Two-dimensional H⁻ with a screening length of 8: a lower bound from the local energy, built term by term

Electrons 1 and 2 move in the xy plane around a fixed nucleus of charge 1. Their distances from it are a and b, and from each other u, and ∇ acts on the coordinates of both. A plasma screens each interaction over a length of 8. E is the ground-state energy. In atomic units
  H = −∇²/2 + V, with V = −exp(−a/8)/a − exp(−b/8)/b + exp(−u/8)/u.
A large variational calculation gives E ≈ −2.11778 (computed). The task is to prove a lower bound without a basis set.

For x ≥ 0, 1 − 2x/(2 + x) ≤ exp(−x) ≤ 1 − 12x/(12 + 6x + x²). So for lower bounds V may be replaced by the smaller, rational
  V = −1/a − 1/b + 1/u − 2/(16 + u) + 96/(768 + 48a + a²) + 96/(768 + 48b + b²).
The configurations are |a − b| ≤ u ≤ a + b. The cosines of the triangle's angles at 1, 2 and the nucleus are c₁ = (a² + u² − b²)/(2au), c₂ = (b² + u² − a²)/(2bu) and c = (a² + b² − u²)/(2ab). The lowest state is unique and has no nodes, so it is a function of a, b and u that is symmetric in a and b. With Δ = ∇²,
  |∇a|² = 1, |∇b|² = 1, |∇u|² = 2, ∇a·∇b = 0, ∇a·∇u = c₁, ∇b·∇u = c₂, Δa = 1/a, Δb = 1/b, Δu = 2/u.

The local energy of φ = exp(−S) is
  W = Hφ/φ = V + ΔS/2 − |∇S|²/2.
For any state ψ of this form, integration by parts gives ⟨ψ|H − W|ψ⟩ = ∫|∇ψ − ψ∇φ/φ|²/2 ≥ 0, so E ≥ inf W (Barta's inequality). Here S must be finite inside the region. It may have cusps, but no kink across a surface, which would add a delta function to W. W is concave in the coefficients of S, so optimizing them is a convex problem with one constraint for each configuration, and only a few constraints are active. Adding a multiple of f to S changes W at the rate Δf/2 − ∇S·∇f. It can raise the best bound by at most its coefficient times the sum of these rates, weighted by the active constraints' Lagrange multipliers. Limits are for ε → 0⁺. Where W diverges, the constraint is that its leading coefficient is not negative, and the rates are those of that coefficient. The rates use the printed coefficients. Multipliers and optimized values are only computed. The multipliers add up to 1, apart from those where W diverges, and negligible ones are left out. “Proved” means that W ≥ the bound, with its denominators cleared, was verified rigorously for all configurations by Bernstein subdivision. Proved bounds are rounded down, and the gaps and their percentages come from the bounds and E as printed.

Start with S = α(a + b) + βu, for which
  W = (α − 2)/(2a) + (α − 2)/(2b) + (β + 1)/u − α² − β² − αβc₁ − αβc₂ − 2/(16 + u) + 96/(768 + 48a + a²) + 96/(768 + 48b + b²).
With β = 0 and α = 2, E ≥ −4.02 is proved, which leaves a gap of 1.9 to the computed E.
At the optimum, the active constraints are:
  (1) a = 2/ε, b = 1/ε, u = 1/ε (both far away, in line on the same side of the nucleus): W → −α² − β², multiplier 1
  (2) a = 1 + ε, b = ε, u = 1 (electron 2 at the nucleus, in line on the same side of the nucleus): εW → α/2 − 1, multiplier 8

Each new term comes from a scan of simple ones, with constants sized from the variational wave function. Every candidate in turn is added, with all the coefficients roughly optimized, and one is picked by how much of the gap it closes, with a penalty for a long Δf. The other candidates shown are sampled afterwards, favouring those that gain, but leaving out any that beat it or nearly tie. Pairs of the candidates shown are tried too, though some may be skipped. A pair is kept only if it looks clearly better than those tried that include the term picked and have no tiny coefficient. The search also tries dropping a term that it added earlier, or changing any constant in it. These tries are reported only when they are adopted.

Round 1. About 120 candidates are tried for a term γf, including these:
  f = b²/(2 + a + u) + a²/(2 + b + u).
  f = ln(10 + a + b + u), Δf = 1/(a(10 + a + b + u)) + 1/(b(10 + a + b + u)) + 2/(u(10 + a + b + u)) − 2(2 + c₁ + c₂)/(10 + a + b + u)².
  f = u²/(a + b), Δf = 8/(a + b) − u²/(a(a + b)²) − u²/(b(a + b)²) − 4u(c₁ + c₂)/(a + b)² + 4u²/(a + b)³.
  f = ab/(a + b + u), Δf = (a⁴ − 2a³b + a³u − 2ab³ + b⁴ + b³u)/(abu(a + b + u)²).
The rates are left out, because not all their weighted sums are reliable.
With all the coefficients optimized again:
  f | best γ | bound
  b²/(2 + a + u) + a²/(2 + b + u) | −0.40 | −3.60
  ln(10 + a + b + u) | no gain (meaning under about 1% of what is left to gain)
  u²/(a + b) | no gain
  ab/(a + b + u) | 1.0 | −3.17
Some of their pairs, including the one that looked best, as γf + δg:
  f | g | best γ, δ | bound
  b²/(2 + a + u) + a²/(2 + b + u) | ln(10 + a + b + u) | −0.74, 5.8 | −2.68
  ln(10 + a + b + u) | ab/(a + b + u) | 2.0, 1.6 | −2.89
  b²/(2 + a + u) + a²/(2 + b + u) | ab/(a + b + u) | −0.084, 0.94 | −3.15
  u²/(a + b) | ab/(a + b + u) | −0.13, 1.0 | −3.16
Keep b²/(2 + a + u) + a²/(2 + b + u) and ln(10 + a + b + u), so that S = α(a + b) + βu + γ(b²/(2 + a + u) + a²/(2 + b + u)) + δ ln(10 + a + b + u).
With δ = 6, γ = −0.77, β = −0.7 and α = 1.48, E ≥ −2.7 is proved, which leaves a gap of 0.58.
At the optimum, the active constraints are:
  (1) a = 1.1, b = 0.17, u = 1.05 (69° apart as seen from the nucleus): multiplier 0.95
  (2) a = 1/ε² + 0.5/ε, b = 0.5/ε, u = 1/ε² + 1/ε (both far away, in line on opposite sides of the nucleus): W → −α² − 2αβ + αγ − β² + βγ − 5γ²/2, multiplier 0.05

Round 2. Try other constants in the term b²/(2 + a + u) + a²/(2 + b + u), written as b²/(k + a + u) + a²/(k + b + u):
  k = 0.3: −2.66
  k = 1: −2.59
  k = 5: −2.93
  k = 10: −3.24
Keep k = 1, so that S = α(a + b) + βu + γ(b²/(1 + a + u) + a²/(1 + b + u)) + δ ln(10 + a + b + u).
With δ = 4, γ = −0.6, β = −0.6 and α = 1.61, E ≥ −2.6 is proved, which leaves a gap of 0.48.
At the optimum, the active constraints are:
  (1) a = 1.09, b = 0.22, u = 1.05 (74° apart as seen from the nucleus): multiplier 0.98
  (2) a = 1/ε² + 0.5/ε, b = 0.5/ε, u = 1/ε² + 1/ε (both far away, in line on opposite sides of the nucleus): W → −α² − 2αβ + αγ − β² + βγ − 5γ²/2, multiplier 0.02
  (3) a = 0.1 + ε, b = ε, u = 0.1 (electron 2 at the nucleus, in line on the same side of the nucleus): εW → α/2 − γ/242 + 5δ/102 − 1, multiplier 0.95

Round 3. About 120 candidates are tried for a term ηf, including these:
  f = (b − u)/(1 + a) + (a − u)/(1 + b), Δf = 1/(b(1 + a)) − 2/(u(1 + a)) − (b − u)/(a(1 + a)²) + 2c₁/(1 + a)² + 2(b − u)/(1 + a)³ + 1/(a(1 + b)) − 2/(u(1 + b)) − (a − u)/(b(1 + b)²) + 2c₂/(1 + b)² + 2(a − u)/(1 + b)³.
  f = u²/(0.5 + a + b), Δf = 8/(0.5 + a + b) − u²/(a(0.5 + a + b)²) − u²/(b(0.5 + a + b)²) − 4u(c₁ + c₂)/(0.5 + a + b)² + 4u²/(0.5 + a + b)³.
  f = ln(1 + (a − u)²) + ln(1 + (b − u)²).
  f = u²/(5 + a + b), Δf = 8/(5 + a + b) − u²/(a(5 + a + b)²) − u²/(b(5 + a + b)²) − 4u(c₁ + c₂)/(5 + a + b)² + 4u²/(5 + a + b)³.
  f = ln(3 + (a − u)²) + ln(3 + (b − u)²).
  f = 1/(1 + a + b + u), Δf = −1/(a(1 + a + b + u)²) − 1/(b(1 + a + b + u)²) − 2/(u(1 + a + b + u)²) + 4(2 + c₁ + c₂)/(1 + a + b + u)³.
With all the coefficients optimized again:
  f | rates at (1), (2), (3) | weighted sum | best η | bound
  (b − u)/(1 + a) + (a − u)/(1 + b) | −0.62, 0, 0.45 | −0.18 | no gain
  u²/(0.5 + a + b) | 1.1, −2.6, −0.014 | 1.0 | 0.15 | −2.47
  ln(1 + (a − u)²) + ln(1 + (b − u)²) | 1.1, 0, −0.099 | 0.98 | 0.029 | −2.57
  u²/(5 + a + b) | 0.31, −2.6, −0.00019 | 0.25 | 0.16 | −2.56
  ln(3 + (a − u)²) + ln(3 + (b − u)²) | 0.76, 0, −0.033 | 0.71 | 0.065 | −2.56
  1/(1 + a + b + u) | 0.19, 0, −0.35 | −0.15 | no gain
Keep u²/(0.5 + a + b), so that S = α(a + b) + βu + γ(b²/(1 + a + u) + a²/(1 + b + u)) + δ ln(10 + a + b + u) + ηu²/(0.5 + a + b).
With η = 0.16, δ = 4, γ = −0.6, β = −0.85 and α = 1.66, E ≥ −2.48 is proved, which leaves a gap of 0.36.
At the optimum, the active constraints are:
  (1) a = 0.94, b = 0.21, u = 0.77 (32° apart as seen from the nucleus): multiplier 0.55
  (2) a = 1.695, b = 0.155, u = 1.85 (in line on opposite sides of the nucleus): multiplier 0.43
  (3) a = 1/ε² + 0.5/ε, b = 0.5/ε, u = 1/ε² + 1/ε (both far away, in line on opposite sides of the nucleus): W → −α² − 2αβ + αγ − 2αη − β² + βγ − 2βη − 5γ²/2 + γη − η², multiplier 0.02

Round 4. About 120 candidates are tried for a term ζf, including these:
  f = au/(1 + a + u)² + bu/(1 + b + u)².
  f = (a − u)²/(1 + a + u)³ + (b − u)²/(1 + b + u)³.
  f = ln(5 + a − b + u) + ln(5 − a + b + u), Δf = 1/(a(5 + a − b + u)) − 1/(b(5 + a − b + u)) + 2/(u(5 + a − b + u)) − 2(2 + c₁ − c₂)/(5 + a − b + u)² − 1/(a(5 − a + b + u)) + 1/(b(5 − a + b + u)) + 2/(u(5 − a + b + u)) − 2(2 − c₁ + c₂)/(5 − a + b + u)².
  f = ln(1 + (a − u)²) + ln(1 + (b − u)²).
  f = a²/(3 + a + b + u) + b²/(3 + a + b + u).
  f = ln(3 + (a − u)²) + ln(3 + (b − u)²).
  f = ab/(a + b + u).
The rates are left out, because not all their weighted sums are reliable.
With all the coefficients optimized again:
  f | best ζ | bound
  au/(1 + a + u)² + bu/(1 + b + u)² | −0.72 | −2.41
  (a − u)²/(1 + a + u)³ + (b − u)²/(1 + b + u)³ | 0.22 | −2.43
  ln(5 + a − b + u) + ln(5 − a + b + u) | 0.41 | −2.45
  ln(1 + (a − u)²) + ln(1 + (b − u)²) | 0.051 | −2.45
  a²/(3 + a + b + u) + b²/(3 + a + b + u) | 0.70 | −2.45
  ln(3 + (a − u)²) + ln(3 + (b − u)²) | 0.097 | −2.46
  ab/(a + b + u) | 0.39 | −2.45
Keep au/(1 + a + u)² + bu/(1 + b + u)², so that S = α(a + b) + βu + γ(b²/(1 + a + u) + a²/(1 + b + u)) + δ ln(10 + a + b + u) + ηu²/(0.5 + a + b) + ζ(au/(1 + a + u)² + bu/(1 + b + u)²).
With ζ = −0.7, η = 0.14, δ = 6, γ = −0.75, β = −1.03 and α = 1.57, E ≥ −2.42 is proved, which leaves a gap of 0.30.
At the optimum, the active constraints are:
  (1) a = 1.23, b = 0.35, u = 0.98 (38° apart as seen from the nucleus): multiplier 0.44
  (2) a = 1.245, b = 0.105, u = 1.35 (in line on opposite sides of the nucleus): multiplier 0.4
  (3) a = 1.12/ε, b = 0.12/ε, u = 1/ε (both far away, in line on the same side of the nucleus): multiplier 0.11
  (4) a = 1/ε² + 0.5/ε, b = 0.5/ε, u = 1/ε² + 1/ε (both far away, in line on opposite sides of the nucleus): W → −α² − 2αβ + αγ − 2αη − β² + βγ − 2βη − 5γ²/2 + γη − η², multiplier 0.05

Round 5. About 110 candidates are tried for a term κf, including these:
  f = ln(2 + a² + b² + u²), Δf = 4(8 + 3a² + 3b²)/(2 + a² + b² + u²)².
  f = ab/(a + b + u).
  f = ln(1 + a − b + u) + ln(1 − a + b + u), Δf = 1/(a(1 + a − b + u)) − 1/(b(1 + a − b + u)) + 2/(u(1 + a − b + u)) − 2(2 + c₁ − c₂)/(1 + a − b + u)² − 1/(a(1 − a + b + u)) + 1/(b(1 − a + b + u)) + 2/(u(1 − a + b + u)) − 2(2 − c₁ + c₂)/(1 − a + b + u)².
  f = (a − b)²/(5 + a + b), Δf = 2(a − b)/(a(5 + a + b)) − 2(a − b)/(b(5 + a + b)) + 4/(5 + a + b) − (a − b)²/(a(5 + a + b)²) − (a − b)²/(b(5 + a + b)²) + 4(a − b)²/(5 + a + b)³.
  f = (a − b)²/(2 + a + b), Δf = 2(a − b)/(a(2 + a + b)) − 2(a − b)/(b(2 + a + b)) + 4/(2 + a + b) − (a − b)²/(a(2 + a + b)²) − (a − b)²/(b(2 + a + b)²) + 4(a − b)²/(2 + a + b)³.
  f = ln(1 + a + b − u), Δf = 1/(a(1 + a + b − u)) + 1/(b(1 + a + b − u)) − 2/(u(1 + a + b − u)) − 2(2 − c₁ − c₂)/(1 + a + b − u)².
With all the coefficients optimized again:
  f | rates at (1), (2), (3), (4) | weighted sum | best κ | bound
  ln(2 + a² + b² + u²) | 0.60, −1.1, 0, 0 | −0.18 | −0.21 | −2.387
  ab/(a + b + u) | −0.487, 1.02, −1.10, −1.09 | 0.018 | no gain
  ln(1 + a − b + u) + ln(1 − a + b + u) | 1.1, −1.9, 0, 0 | −0.28 | −0.073 | −2.396
  (a − b)²/(5 + a + b) | 0.36, −1.0, 5.0, 6.6 | 0.64 | 0.11 | −2.376
  (a − b)²/(2 + a + b) | 0.73, −2.0, 5.0, 6.6 | 0.40 | 0.084 | −2.393
  ln(1 + a + b − u) | −2.4, 4.4, 0, 0 | 0.70 | 0.091 | −2.367
Keep ln(1 + a + b − u), so that S = α(a + b) + βu + γ(b²/(1 + a + u) + a²/(1 + b + u)) + δ ln(10 + a + b + u) + ηu²/(0.5 + a + b) + ζ(au/(1 + a + u)² + bu/(1 + b + u)²) + κ ln(1 + a + b − u).
With κ = 0.09, ζ = −1.4, η = 0.18, δ = 8, γ = −0.83, β = −1.17 and α = 1.471, E ≥ −2.38 is proved, which leaves a gap of 0.26.
At the optimum, the active constraints are:
  (1) a = 1.63, b = 0.19, u = 1.72 (115° apart as seen from the nucleus): multiplier 0.57
  (2) a = 1.29, b = 0.39, u = 1.09 (51° apart as seen from the nucleus): multiplier 0.27
  (3) a = 0.85, b = 0.34, u = 0.51 (in line on the same side of the nucleus): multiplier 0.12
  (4) a = 1/ε² + 0.5/ε, b = 0.5/ε, u = 1/ε² + 1/ε (both far away, in line on opposite sides of the nucleus): W → −α² − 2αβ + αγ − 2αη − β² + βγ − 2βη − 5γ²/2 + γη − η², multiplier 0.03
  (5) a = 1.1/ε, b = 0.1/ε, u = 1/ε (both far away, in line on the same side of the nucleus): multiplier 0.01
  (6) a = 0.8 + ε, b = ε, u = 0.8 (electron 2 at the nucleus, in line on the same side of the nucleus): εW → α/2 − 8γ/81 + 5δ/116 + 10ζ/81 − 32η/169 + κ/2 − 1, multiplier 1.1

Round 6. About 90 candidates are tried for a term νf, including these:
  f = ln(2 + a + u) + ln(2 + b + u), Δf = 1/(a(2 + a + u)) + 2/(u(2 + a + u)) − (3 + 2c₁)/(2 + a + u)² + 1/(b(2 + b + u)) + 2/(u(2 + b + u)) − (3 + 2c₂)/(2 + b + u)².
  f = b(a − u)/(5 + a + u) + a(b − u)/(5 + b + u).
  f = u²/(a + b).
  f = ln(0.5 + a + b), Δf = 1/(a(0.5 + a + b)) + 1/(b(0.5 + a + b)) − 2/(0.5 + a + b)².
  f = ab/(a + b + u).
  f = ln(1 + a² + b²), Δf = 8/(1 + a² + b²) − 4a²/(1 + a² + b²)² − 4b²/(1 + a² + b²)².
With all the coefficients optimized again:
  f | rates at (1), (2), (3), (4), (5), (6) | weighted sum | best ν | bound
  ln(2 + a + u) + ln(2 + b + u) | −0.691, −0.0693, 1.46, 0, 0, 0.179 | −0.040 | no gain
  b(a − u)/(5 + a + u) + a(b − u)/(5 + b + u) | 0.41, −0.44, −0.84, −4.6, −4.8, 0.078 | −0.086 | −0.065 | −2.364
  u²/(a + b) | −1.88, 3.12, 5.14, −1.79, 5.38, −0.5 | −0.16 | −0.061 | −2.364
  ln(0.5 + a + b) | −0.144, −0.844, −1.15, 0, 0, 0.385 | −0.024 | no gain
  ab/(a + b + u) | 0.15, −0.51, −0.76, −1.1, −1.1, 0.25 | 0.088 | 0.63 | −2.344
  ln(1 + a² + b²) | −0.33, −0.51, −0.13, 0, 0, 0 | −0.34 | −0.26 | −2.316
Keep ln(1 + a² + b²), so that S = α(a + b) + βu + γ(b²/(1 + a + u) + a²/(1 + b + u)) + δ ln(10 + a + b + u) + ηu²/(0.5 + a + b) + ζ(au/(1 + a + u)² + bu/(1 + b + u)²) + κ ln(1 + a + b − u) + ν ln(1 + a² + b²).
With ν = −0.26, κ = 0.1, ζ = −1.5, η = 0.19, δ = 7.8, γ = −0.67, β = −1.1 and α = 1.55, E ≥ −2.324 is proved, which leaves a gap of 0.21.

So far, S = 1.55(a + b) − 1.1u − 0.67(b²/(1 + a + u) + a²/(1 + b + u)) + 7.8 ln(10 + a + b + u) + 0.19u²/(0.5 + a + b) − 1.5(au/(1 + a + u)² + bu/(1 + b + u)²) + 0.1 ln(1 + a + b − u) − 0.26 ln(1 + a² + b²)
gives E ≥ −2.324. The gap is 11% of the first one. Optimized, all the terms give −2.32, and leaving out one that was added earlier would give:
  without b²/(1 + a + u) + a²/(1 + b + u): −3.91
  without ln(10 + a + b + u): −2.89
  without u²/(0.5 + a + b): −2.48
  without au/(1 + a + u)² + bu/(1 + b + u)²: −2.45
  without ln(1 + a + b − u): −2.39

The search went further. Those steps are left out, as each gained little or was not proved, but they did lead to a better bound. The best one proved is E ≥ −2.294, which leaves a gap of 0.18, and comes from
  S = 1.393(a + b) − 0.936u − 0.38(b²/(1 + a + u) + a²/(1 + b + u)) + 6 ln(10 + a + b + u) + 0.2u²/(0.5 + a + b) − 1.3(au/(1 + a + u)² + bu/(1 + b + u)²) + 0.17 ln(1 + a + b − u) − 0.15 ln(1 + a² + b²) − 0.2(a − b)²/(0.5 + u).